Sums of squares for a spin-½ chain of period two with XXZ, YY and Z terms

Each cell n ∈ ℤ has two spins ½, with Pauli matrices (Xₙ, Yₙ, Zₙ) and (X′ₙ, Y′ₙ, Z′ₙ), and

H = Σₙ [−X′ₙXₙ₊₁Z′ₙ₊₁ − 0.5 (Y′ₙYₙ₊₁ + Zₙ)].

Bound the ground-state energy per cell, e, by writing H as a constant plus squares.

Bounds are rounded outwards (lower ones down, upper ones up), but values after ≈ are rounded to the nearest. Gaps come from the printed numbers.

Term by term, e ≥ −2. Anticommuting terms do better, with a term shared among its translates where that helps: (−0.5Y′₁Y₂ − 0.5Z₂)² = 0.5 and (−0.5X′₁X₂Z′₂ − 0.5X′₂X₃Z′₃)² = 0.5, so e ≥ −√0.5 − √0.5 ≥ −1.415.

A square A†A has a nonnegative mean, and a Pauli string's lies in [−1, 1]. Write ≃ for equality once summed over translates.
A = 4 − 2Y′₂Y₃ + Z′₁Z′₂ − 3X′₁X₂Z′₂ has A†A = 30 − 16Y′₂Y₃ + 8Z′₁Z′₂ − 24X′₁X₂Z′₂ ≃ 30 − 16Y′₁Y₂ + 8Z′₁Z′₂ − 24X′₁X₂Z′₂.
B = 9 − 6Z₂ − 2Y′₁Y₂ − 2Z′₁Z′₂ − 6X′₁X₂Z′₂ has B†B = 161 − 108Z₂ − 36Y′₁Y₂ − 36Z′₁Z′₂ − 108X′₁X₂Z′₂ ≃ 161 − 108Z₁ − 36Y′₁Y₂ − 36Z′₁Z′₂ − 108X′₁X₂Z′₂.
The summand of H is then ≃ (1/48) A†A + (1/216) B†B − 37/27, so e ≥ −37/27 ≈ −1.3704.

Matrix-product states of bond dimension χ give e ≤ −1.2562 (χ = 2) and −1.2590 (χ = 4 to 32). From its unrounded means, the best has ⟨A†A⟩ = 2.2 and ⟨B†B⟩ = 14. With their weights these contribute 0.046 + 0.065 = 0.111, which up to rounding is its excess over −37/27. The best product state found has −0.8090, which puts the correlation energy at about 0.4500. Gaps to −1.2590 below are fractions of that.

A semidefinite program finds the best squares built from all strings, of limited length, in a window of sites (ordered 1, 1′, 2, …), with leftover terms of H bounded by their size:

most factors | most sites spanned | window | strings | e ≥ | gap | time
1 | 1 | 4 | 13 | −1.708 | 99.8% | 0.01 s
1 | 1 | 12 | 37 | −1.708 | 99.8% | 0.01 s
2 | 2 | 4 | 40 | −1.582 | 72% | 0.02 s
2 | 2 | 10 | 112 | −1.305 | 10% | 0.03 s
2 | 3 | 6 | 100 | −1.321 | 14% | 0.05 s
3 | 3 | 4 | 112 | −1.582 | 72% | 0.04 s
3 | 3 | 6 | 208 | −1.270 | 2.4% | 0.06 s
2 | 3 | 10 | 184 | −1.305 | 10% | 0.05 s
3 | 3 | 8 | 304 | −1.2624 | 0.76% | 0.1 s
3 | 3 | 12 | 496 | −1.2605 | 0.33% | 0.2 s
3 | 4 | 6 | 397 | −1.2632 | 0.93% | 0.1 s
4 | 4 | 6 | 640 | −1.2631 | 0.91% | 0.2 s
4 | 4 | 8 | 1024 | −1.2616 | 0.58% | 1 s

So −1.2605 ≤ e ≤ −1.2590. The lower bound comes from the row (3, 3, 12), by a separate certificate that is not printed. The row (3, 3, 12) falls from −1.2605 to −1.2620 when the squares may not use X′ₙYₙ₊₁ anywhere, −1.26161 without X′ₙXₙ₊₁, −1.2615 without Z′ₙ, −1.2611 without Y′ₙYₙ₊₁, −1.2611 without X′ₙXₙ₊₁Z′ₙ₊₁, −1.2610 without ZₙZ′ₙ, −1.2610 without the identity and −1.2608 without Z′ₙZₙ₊₁. Other strings, which it uses no more than these, were not tested.

uncertified mean | best row's optimum | trial state
X′ₙXₙ₊₁Z′ₙ₊₁ | 0.588 | 0.583
Y′ₙYₙ₊₁ | 0.673 | 0.676
Zₙ | 0.672 | 0.676
Z′ₙZ′ₙ₊₁ | −0.367 | −0.374